Beyond T2 with three-electron density matrices: HPOPH, (6e, 6o)

The model geometry is planar C2v, with these bond lengths in Å: each P–O 1.63; P1–H1, P2–H2 1.44. Angles: P2–O–P1 149°, H1–P1–O 97°. Dihedral: P2–O–P1–H1 0°. H is the Coulomb Hamiltonian of 6 electrons in the 6 natural orbitals of a ¹A₁ CASSCF/def2-SVP solution, with 17 inner orbitals (8 a₁, 1 a₂, 2 b₁, 6 b₂) kept full. This finite model is defined by its integrals in double precision, and its lower bounds say nothing about the continuum.

Orbitals (C2v labels; main atomic weights; outer means beyond the valence shells):
1 (b₂): σ(P–O); O 2p 68%, P 3p 29%
2 (a₁): on O; O 2p 69%, O 2s 14%
3 (a₂): nonbonding π; P 3p 100%
4 (b₁): π*(P–O); P 3p 87%, O 2p 12%
5 (a₁): partly outer
6 (b₂): σ*(P–O); P 3p 49%, O 2p 26%, non-valence 14%

The determinant Φ with occupations |222000⟩ lies at −757.1150 hartree. E is H's lowest singlet eigenvalue, in millihartree (mEh) from there, and −E will be called the correlation energy. How much of the gap that the two-electron conditions leave do the four three-electron conditions close, and which of them matter?

Energy bounds are rounded outwards (lower ones down, upper ones up). The gaps and percentages that follow come from the printed numbers.

⟨H⟩ is linear in the one- and two-electron density matrices (the moments), so its minimum under conditions that every state obeys is a lower bound, here certified in interval arithmetic. The minimizing moments are called the optimum. With annihilators a, occupations n = a†a and their total N, ⟨B†B⟩ ≥ 0 for any linear combination B of monomials aa (D), a†a† (Q) or a†a (G). For aaa (T1) or a†aa (T2), the three-electron terms cancel in ⟨B†B + BB†⟩ ≥ 0. The moments are spin-invariant, and obey the sum rules ⟨X(N − 6)⟩ = ⟨XS_z⟩ = 0 for X = 1 or a†a.

Full CI (52 ¹A₁ functions) gives a state Ψ with the leading weights |222000⟩ 0.720, |220200⟩ 0.262, |112011⟩ 0.0056, |202020⟩ 0.0037, |022002⟩ 0.0033, |110211⟩ 0.0020. Ψ proves E ≤ −121.4386 and is numerically exact, so a lower bound's gap to that is its own slack. With two-electron moments alone:
conditions | E ≥ | gap | gap over −E | seconds
DQG | −124.56 | 3.1214 | 2.6% | 0.08
DQG+T1 | −122.234 | 0.7954 | 0.65% | 0.1
DQG+T1+T2 | −121.5610 | 0.1224 | 0.10% | 0.4

T1 and T2 each ask only that a sum of two squares be positive. With three-electron moments as further unknowns, each square can be held positive alone: ⟨B†B⟩ ≥ 0 for B of type aaa (D3) and a†a†a† (Q3), which add up to T1, and a†aa (E3) and a†a†a (F3), which add up to T2. The sum rules, now also with X = a†a†aa, tie the 20 electron triples to the 15 pairs. The unknowns grow from 117 to 827, and the new conditions are matrices of these sizes, by spatial symmetry.
operators | a₁ | a₂ | b₁ | b₂
D3, Q3, spin 1/2 | 18 | 17 | 17 | 18
D3, Q3, spin 3/2 | 4 | 6 | 6 | 4
E3, F3, spin 1/2 | 56 | 52 | 52 | 56
E3, F3, spin 3/2 | 22 | 23 | 23 | 22

Each line below adds some of them to DQG+T1+T2. An eigenvalue is the least value of a condition's mean square over B with coefficients of norm 1, and the last column has those below −10⁻⁵ of the conditions left out, at the optimum found. That optimum is uncertified. Its three-electron moments do not enter ⟨H⟩ and need not be unique, so one violated inequality can sometimes be mended at no cost, even where the whole condition cannot.
added | E ≥ | gap over −E | share of the DQG+T1+T2 gap closed | seconds | eigenvalues
D3 and Q3 | −121.5610 | 0.10% | 0% | 1.6 | E3 −0.0022, F3 −0.0022
E3 | −121.4489 | 0.0085% | 92% | 1.7 | Q3 −0.00018, F3 −0.00027
F3 | −121.4516 | 0.011% | 89% | 1.7 | D3 −0.00021, E3 −0.00030
E3 and F3 | −121.4415 | 0.0024% | 98% | 2.2 | –
all four | −121.4415 | 0.0024% | 98% | 3.4 | –

With D3 and Q3, the optimum violates F3, for example on orbitals 1 [σ(P–O)], 2 [on O], 4 [π*(P–O)], 5 [partly outer] and 6 [σ*(P–O)]. Take B₁ = a†₁↑a†₄↑a₅↑, B₂ = a†₁↓a†₄↑a₅↓, B₃ = a†₂↑a†₄↑a₆↑ and B₄ = a†₂↓a†₄↑a₆↓.
rounded mean of | Ψ | optimum
B₁†B₁ = (1−n₁↑)(1−n₄↑)n₅↑ = n₅↑ − n₁↑n₅↑ − n₄↑n₅↑ + n₁↑n₄↑n₅↑ | 0.00136 | 0.00123
B₂†B₂ = (1−n₁↓)(1−n₄↑)n₅↓ | 0.00128 | 0.00113
B₃†B₃ = (1−n₂↑)(1−n₄↑)n₆↑ | 0.00125 | 0.00112
B₄†B₄ = (1−n₂↓)(1−n₄↑)n₆↓ | 0.00122 | 0.00107
B₁†B₂ = −(1−n₄↑)a†₁↓a†₅↑a₅↓a₁↑ | −0.00074 | −0.00091
B₁†B₃ = −(1−n₄↑)a†₂↑a†₅↑a₆↑a₁↑ | 0.00043 | 0.00034
B₁†B₄ = −(1−n₄↑)a†₂↓a†₅↑a₆↓a₁↑ | −0.00067 | −0.00081
B₂†B₃ = −(1−n₄↑)a†₂↑a†₅↓a₆↑a₁↓ | −0.00066 | −0.00079
B₂†B₄ = −(1−n₄↑)a†₂↓a†₅↓a₆↓a₁↓ | 0.00039 | 0.00027
B₃†B₄ = −(1−n₄↑)a†₂↓a†₆↑a₆↓a₂↑ | −0.00079 | −0.00094
For B = B₁ + B₂ + B₃ + B₄, the last column gives ⟨B†B⟩ = 0.00123 + 0.00113 + 0.00112 + 0.00107 − 2×0.00091 + 2×0.00034 − 2×0.00081 − 2×0.00079 + 2×0.00027 − 2×0.00094 = −0.00113, against 0.00103 in Ψ. T2 lets this pass, because the optimum's ⟨BB†⟩ is about 1.0, which makes up for it. Imposing this 4×4 block alone gains next to nothing.

With E3, the optimum violates F3, for example on orbitals 1 [σ(P–O)], 2 [on O], 3 [nonbonding π], 4 [π*(P–O)] and 5 [partly outer]. Take B₁ = a†₄↑a†₄↓a₂↓, B₂ = a†₃↑a†₃↓a₂↓, B₃ = a†₄↑a†₄↓a₅↓ and B₄ = a†₁↑a†₁↓a₅↓.
rounded mean of | Ψ | optimum
B₁†B₁ = n₂↓(1−n₄↑)(1−n₄↓) = n₂↓ − n₂↓n₄↑ − n₂↓n₄↓ + n₂↓n₄↑n₄↓ | 0.726062 | 0.726079
B₂†B₂ = n₂↓(1−n₃↑)(1−n₃↓) | 0.264132 | 0.264134
B₃†B₃ = (1−n₄↑)(1−n₄↓)n₅↓ | 0.006794 | 0.006796
B₄†B₄ = (1−n₁↑)(1−n₁↓)n₅↓ | 0.000363 | 0.000366
B₁†B₂ = n₂↓a†₃↑a†₃↓a₄↓a₄↑ | −0.437600 | −0.437611
B₁†B₃ = (1−n₄↑)(1−n₄↓)a†₂↓a₅↓ | 0.003463 | 0.003462
B₁†B₄ = a†₂↓a₄↓a₄↑a†₁↑a†₁↓a₅↓ = a†₁↑a†₁↓a†₂↓a₅↓a₄↓a₄↑ | −0.000017 | 0.000347
B₂†B₃ = a†₂↓a₃↓a₃↑a†₄↑a†₄↓a₅↓ = a†₂↓a†₄↑a†₄↓a₅↓a₃↓a₃↑ | −0.003563 | −0.003573
B₂†B₄ = a†₂↓a₃↓a₃↑a†₁↑a†₁↓a₅↓ = a†₁↑a†₁↓a†₂↓a₅↓a₃↓a₃↑ | 0.000015 | −0.000420
B₃†B₄ = n₅↓a†₁↑a†₁↓a₄↓a₄↑ | −0.000015 | −0.000063
For B = 3B₁ + 5B₂ + B₃ + 3B₄, the last column gives ⟨B†B⟩ = 9×0.726079 + 25×0.264134 + 0.006796 + 9×0.000366 − 30×0.437611 + 6×0.003462 + 18×0.000347 − 10×0.003573 − 30×0.000420 − 6×0.000063 = −0.001869, against 0.005121 in Ψ. T2 lets this pass, because the optimum's ⟨BB†⟩ is about 9.2, which makes up for it. Imposing this 4×4 block alone gains next to nothing.

With F3, the optimum violates E3, for example on orbitals 1 [σ(P–O)], 2 [on O], 3 [nonbonding π], 5 [partly outer] and 6 [σ*(P–O)]. Take B₁ = a†₃↓a₁↓a₁↑, B₂ = a†₃↓a₂↓a₂↑, B₃ = a†₃↓a₅↓a₅↑ and B₄ = a†₃↓a₆↓a₆↑.
rounded mean of | Ψ | optimum
B₁†B₁ = n₁↑n₁↓(1−n₃↓) = n₁↑n₁↓ − n₁↑n₁↓n₃↓ | 0.26332 | 0.26329
B₂†B₂ = n₂↑n₂↓(1−n₃↓) | 0.26325 | 0.26323
B₃†B₃ = (1−n₃↓)n₅↑n₅↓ | 0.00151 | 0.00146
B₄†B₄ = (1−n₃↓)n₆↑n₆↓ | 0.00125 | 0.00118
B₁†B₂ = (1−n₃↓)a†₁↑a†₁↓a₂↓a₂↑ | 0.00058 | 0.00057
B₁†B₃ = (1−n₃↓)a†₁↑a†₁↓a₅↓a₅↑ | −0.00455 | −0.00449
B₁†B₄ = (1−n₃↓)a†₁↑a†₁↓a₆↓a₆↑ | −0.01762 | −0.01741
B₂†B₃ = (1−n₃↓)a†₂↑a†₂↓a₅↓a₅↑ | −0.01932 | −0.01925
B₂†B₄ = (1−n₃↓)a†₂↑a†₂↓a₆↓a₆↑ | −0.00389 | −0.00386
B₃†B₄ = (1−n₃↓)a†₅↑a†₅↓a₆↓a₆↑ | 0.00058 | 0.00050
For B = B₁ + B₂ + 11B₃ + 11B₄, the last column gives ⟨B†B⟩ = 0.26329 + 0.26323 + 121×0.00146 + 121×0.00118 + 2×0.00057 − 22×0.00449 − 22×0.01741 − 22×0.01925 − 22×0.00386 + 242×0.00050 = −0.02212, against 0.00369 in Ψ. T2 lets this pass, because the optimum's ⟨BB†⟩ is about 173, which makes up for it. Imposing this 4×4 block alone gains next to nothing.

The optima can be compared with Ψ. In this selection, n with no arrow counts both spins, and S is an orbital's spin.
rounded mean of | Ψ | all four | DQG+T1+T2 | DQG
n₁ | 1.982 | 1.982 | 1.982 | 1.981
n₂ | 1.981 | 1.981 | 1.981 | 1.979
n₃ | 1.466 | 1.466 | 1.466 | 1.474
n₄ | 0.534 | 0.534 | 0.534 | 0.526
n₅ | 0.019 | 0.019 | 0.019 | 0.021
n₆ | 0.017 | 0.017 | 0.018 | 0.019
a†₄↑a†₄↓a₃↓a₃↑ | −0.442 | −0.442 | −0.442 | −0.439
a†₅↑a†₅↓a₂↓a₂↑ | −0.072 | −0.072 | −0.072 | −0.078
a†₆↑a†₆↓a₁↓a₁↑ | −0.067 | −0.067 | −0.067 | −0.073
S₁·S₆ | −0.005 | −0.005 | −0.005 | −0.004
S₂·S₅ | −0.005 | −0.005 | −0.005 | −0.004

So −121.4415 ≤ E ≤ −121.4386. The three-electron conditions divide the gap by about 0.1224/0.0029 = 42, for 8.5 times the run time.